The order of the levels of the field of an exponential charge

In the continuum in three dimensions, H = −½∇² + V(r) in atomic units, with V(r) = −1/r + (1/r + 3)e^(−6r). A level's label starts with its number of radial nodes plus ℓ + 1. In what order do the lowest levels come, and how short a proof does each step have?

Bounds are rounded outwards (lower ones down, upper ones up), and each staircase's heights away from the curve that it bounds, sometimes with an extra margin. Gaps between levels come from the printed numbers.

At a fixed energy ε, w = √r times the radial function obeys w″ = Qw in the variable ln r, with Q = (ℓ + ½)² + 2r²(V − ε). By Sturm's theorem its zeros count the sector's levels below ε, and raising Q can only remove zeros. So a staircase above Q can prove that one level is below ε, and a staircase below Q that the next is above. The table lists consecutive levels from a validated integration, with the running number of states, not counting spin. It then gives the gap to the next level, between the middles of their intervals and relative to the lower one's binding energy, a separating ε, and the fewest steps found for the two staircases, with at most 60 each and round radii.

level | E between | states | gap | ε | steps
1s | −0.4217 and −0.4216 | 1 | 70% | −0.17 | 4 + 3
2p | −0.12474 and −0.12473 | 4 | 8.0% | −0.12 | 36 + 60
2s | −0.11481 and −0.11480 | 5 | 52% | −0.07 | 6 + 3
3d | −0.0555552 and −0.0555551 | 10 | 0.17% | – | none found
3p | −0.0554624 and −0.0554623 | 13 | 5.4% | – | none found
3s | −0.05249 and −0.05248 | 14 | 40% | −0.038 | 10 + 3
4f | −0.031250000 and −0.031249999 | 21 | 0.00078% | – | none found
4d | −0.031249757 and −0.031249756 | 26 | 0.13% | – | none found
4p | −0.0312088 and −0.0312087 | 29 | – | – | –

Three of these pairs of staircases are written out below. On a step of height ±k², let a be k times its length in ln r. Then y = w′/w becomes k(y + k tanh a)/(k + y tanh a) for +k², and k(y − k tan a)/(k + y tan a) for −k². A finite first step starts w at y = k, and the last step adds a zero if it's entered with y < −k. A wall is an infinitely high step, which starts w at zero or ends the count. Each row gives the radius where a step ends, its height (proved in interval arithmetic), a, the new y and the zeros so far. The proof itself uses unrounded a and y.

For 1s < −0.17, Q = 0.25 − 2r + 0.34r² + (2r + 6r²)e^(−6r), and a staircase above Q must give at least one zero:
r | height | a | y | zeros
0.96 | 0.26 | – | 0.5099 | 0
4.9 | −1.33 | 1.880 | −10.71 | 0
8.3 | 7.08 | 1.402 | 3.256 | 1
∞ | wall | – | – | 1

For 2p > −0.17, Q = 2.25 − 2r + 0.34r² + (2r + 6r²)e^(−6r), and a staircase below Q must give no zeros:
r | height | a | y | zeros
1.15 | 0.409 | – | 0.6395 | 0
6.8 | −0.692 | 1.478 | −0.8968 | 0
∞ | 4.371 | – | k ≈ 2.091 | 0

For 2s < −0.07, Q = 0.25 − 2r + 0.14r² + (2r + 6r²)e^(−6r), and a staircase above Q must give at least two zeros:
r | height | a | y | zeros
0.57 | 0.26 | – | 0.5099 | 0
1.15 | −0.74 | 0.6038 | −0.05920 | 0
4.3 | −1.85 | 1.794 | 4.982 | 1
10 | −5.74 | 2.022 | −3.016 | 1
16 | 4.1 | 0.9517 | 14.72 | 2
∞ | wall | – | – | 2

For 3d > −0.07, Q = 6.25 − 2r + 0.14r² + (2r + 6r²)e^(−6r), and a staircase below Q must give no zeros:
r | height | a | y | zeros
3.5 | 0.964 | – | 0.9818 | 0
13.5 | −0.893 | 1.276 | −0.4814 | 0
∞ | 4.764 | – | k ≈ 2.183 | 0

For 3s < −0.038, Q = 0.25 − 2r + 0.076r² + (2r + 6r²)e^(−6r), and a staircase above Q must give at least three zeros:
r | height | a | y | zeros
0.5 | 0.3 | – | 0.5477 | 0
0.93 | −0.6 | 0.4807 | 0.1050 | 0
1.35 | −1.5 | 0.4564 | −0.4763 | 0
4.3 | −2.3 | 1.757 | 2.840 | 1
6.3 | −6.9 | 1.003 | −0.4749 | 1
20 | −9.3 | 3.523 | −1.810 | 2
23.5 | −4.7 | 0.3496 | −3.739 | 2
28.5 | 5 | 0.4313 | −8.836 | 2
40 | 41.9 | 2.194 | 7.606 | 3
∞ | wall | – | – | 3

For 4f > −0.038, Q = 12.25 − 2r + 0.076r² + (2r + 6r²)e^(−6r), and a staircase below Q must give no zeros:
r | height | a | y | zeros
7.4 | 1.611 | – | 1.269 | 0
23 | −0.908 | 1.081 | −0.1477 | 0
∞ | 6.453 | – | k ≈ 2.540 | 0